Weighted clusters for a compass–Heisenberg-type model on the bilayer honeycomb lattice, K = (−1, −1, −1), J = −0.3

Spins 1/2 with Pauli matrices σ = (X, Y, Z) sit on the infinite bilayer honeycomb lattice. Its 2D cell has four sites (A1 to A4), and A4(0,−1) is A4 shifted by (0,−1) cells. Each cell's eight bonds form three symmetry classes:
class 1, K₁ = −1: x-bonds A1–A4, A1–A4(0,−1), A2–A3, A2–A3(0,−1) (in a layer, making chains)
class 2, K₂ = −1: y-bonds A1–A4(−1,0), A2–A3(−1,0) (in a layer, making dimers)
class 3, K₃ = −1: z-bonds A1–A2, A3–A4 (rungs, making dimers)
H = Σ K σᵞᵢσᵞⱼ + J Σ σᵢ·σⱼ counts each bond once, with J = −0.3. Here γ is the bond's own axis. Bound the ground-state energy per site, e.

Bounds are rounded outwards (lower ones down, upper ones up), and a tiny safety margin can shift even round values. Gaps and percentages come from the printed numbers.

Let k₁, k₂, k₃ be the means of ⟨σᵞσᵞ⟩ over each class and c₁, c₂, c₃ those of ⟨σ·σ⟩ over each class. Then e = −k₁ − 0.5 k₂ − 0.5 k₃ − 0.3 c₁ − 0.15 c₂ − 0.15 c₃. One bond is diagonal in Bell states, with levels 1.9, 0.7, −1.3, −1.3. Term by term, e ≥ −2 × 1.3 = −2.6000.

Any state bounds e from above. These repeat a unit along the given cell vectors, perhaps with commuting or disjoint gates on top, so that interval arithmetic can evaluate them on the infinite lattice.
optimized unit | repeated by | e ≤
four unentangled spins | (1,0) (0,1) | −1.6 + 10⁻⁶
four spins with 8 commuting gates exp(−iθSᶻSᶻ), one a bond, in local axes | (1,0) (0,1) | −1.6848
one 12-site cluster | (1,1) (1,−2) | −1.6727
one 12-site cluster joined by three 4-site gates | (1,1) (1,−2) | −1.6877

For Anderson's cluster bound, spread one cell's total couplings, −4 for k₁, −2 for k₂, −2 for k₃, −1.2 for c₁, −0.6 for c₂ and −0.6 for c₃, over the matching terms in a cluster, to make an operator W. Averaged over its symmetry copies, ⟨W⟩ = 4e in the ground state, so e ≥ λ/4 for its lowest eigenvalue λ. The weights can be tuned, and other terms added with weights that cancel over equivalent places, since neither changes that average. These are five of 38 clusters tried with tuned weights, each the best trade-off of bound and simplicity in its size range, except III, picked as a weaker contrast:
I, a class-1 bond with four of its six neighbours: A1, A4, A2, A3, A1(1,0), A4(−1,0)
II, a square with four of its eight neighbours: A1, A2, A3, A4, A1(1,0), A2(1,0), A3(−1,0), A4(−1,0)
III, a class-3 bond with four of its six neighbours and four further sites: A1, A2, A3, A4, A3(0,−1), A4(0,−1), A1(1,0), A2(1,0), A1(1,−1), A2(1,−1)
IV, A1 with its four neighbours and six further sites: A1, A4(−1,0), A2, A3(−1,0), A4, A4(0,−1), A1(1,0), A1(1,−1), A4(1,−1), A3, A3(0,−1)
V, a hexagon with eight of its twelve neighbours: A1, A4, A1(1,0), A4(1,−1), A1(1,−1), A4(0,−1), A2, A3(1,−1), A4(−1,0), A1(2,−1), A3, A2(1,0), A3(0,−1), A2(1,−1)

The table has certified lower bounds on e, with the number of free weights in brackets. The gap is from a row's best bound to the best trial state's energy, relative to that energy's magnitude, 1.6877.
cluster | sites | bonds by class | equal weights | tuned weights | added pair terms | added four-site terms | gap | seconds
I | 6 | 2+2+2 | −1.7729 | −1.7209 (2) | −1.7200 (4) | −1.7200 (7) | 1.9% | 0.3
II | 8 | 2+4+4 | −1.8242 | −1.7089 (2) | −1.7089 (4) | −1.7085 (7) | 1.2% | 0.7
III | 10 | 4+4+5 | −1.8069 | −1.7189 (4) | −1.7048 (14) | not run | 1.0% | 1
IV | 11 | 6+4+4 | −1.7831 | −1.6942 (12) | −1.6904 (57) | not run | 0.16% | 17
V | 14 | 8+6+6 | −1.7080 | −1.6916 (8) | −1.6897 (43) | not run | 0.12% | 27
On V, tuned weights close 81% of the gap from −1.7080 and added pair terms 9.4%.

Number the sites of IV from 1 to 11. Each row's terms share its weight evenly.
for | terms | equal weight | mean in a ground state of that W | tuned weight
k₁ | 1–5, 1–6 | −4/3 | 0.878 | −3.9
k₁ | 3–10, 3–11 | −4/3 | 0.912 | −0.1
k₁ | 7–9, 8–9 | −4/3 | 0.965 | 0
k₂ | 1–2 | −0.5 | 0.240 | −1
k₂ | 3–4 | −0.5 | 0.232 | −0.2
k₂ | 5–7, 6–8 | −1 | 0.258 | −0.8
k₃ | 1–3 | −0.5 | 0.191 | −1
k₃ | 2–4 | −0.5 | 0.868 | −0.1
k₃ | 5–10, 6–11 | −1 | 0.293 | −0.9
c₁ | 1–5, 1–6 | −0.4 | 0.909 | −1
c₁ | 3–10, 3–11 | −0.4 | 0.938 | −0.2
c₁ | 7–9, 8–9 | −0.4 | 0.970 | 0
c₂ | 1–2 | −0.15 | 0.587 | −0.3
c₂ | 3–4 | −0.15 | 0.582 | −0.2
c₂ | 5–7, 6–8 | −0.3 | 0.941 | −0.1
c₃ | 1–3 | −0.15 | 0.899 | −0.5
c₃ | 2–4 | −0.15 | 0.898 | −0.2
c₃ | 5–10, 6–11 | −0.3 | 0.961 | 0.1
Equal weights let k₃ be 0.191 on 1–3 but 0.868 on the equivalent 2–4. Tuning gives these two terms the weights −1.0 and −0.10, and both means become 0.197 in a mixture of the tuned W's lowest states. With these rounded weights, interval Cholesky factorization proves W ≥ −6.7784, so e ≥ −1.6946. The table's −1.6942 comes from a separate certificate, with the weights tuned to seven decimals.

The best lower bound is the table's entry for V with added pair terms, whose certificate isn't printed. So −1.6897 ≤ e ≤ −1.6877. Diagonalizing 16 sites with periods (2,−2) (1,1) gives an uncertified −1.6885.

Retuning cluster IV, without added terms, at other values of J gives these bounds, beside some of its uncertified means:
J | e ≥ | c₁ | c₂ | c₃
−0.9 | −2.8613 | 0.98 | 0.98 | 0.98
−0.7 | −2.4689 | 0.98 | 0.97 | 0.98
−0.5 | −2.0791 | 0.97 | 0.97 | 0.97
−0.1 | −1.3217 | 0.90 | 0.88 | 0.90
0.1 | −1.0935 | 0.85 | −0.37 | −0.41
0.5 | −1.0001 | −0.33 | −0.34 | −0.33
Used as a trial state at another J, the original ground state has energy e + (c₁ + 0.5 c₂ + 0.5 c₃)(J + 0.3), which can't be below that row's bound. Since e ≤ −1.6877, J = −0.1 gives c₁ + 0.5 c₂ + 0.5 c₃ ≥ (−1.3217 + 1.6877)/0.2 ≥ 1.830 and J = −0.7 gives c₁ + 0.5 c₂ + 0.5 c₃ ≤ (−2.4689 + 1.6877)/(−0.4) ≤ 1.953.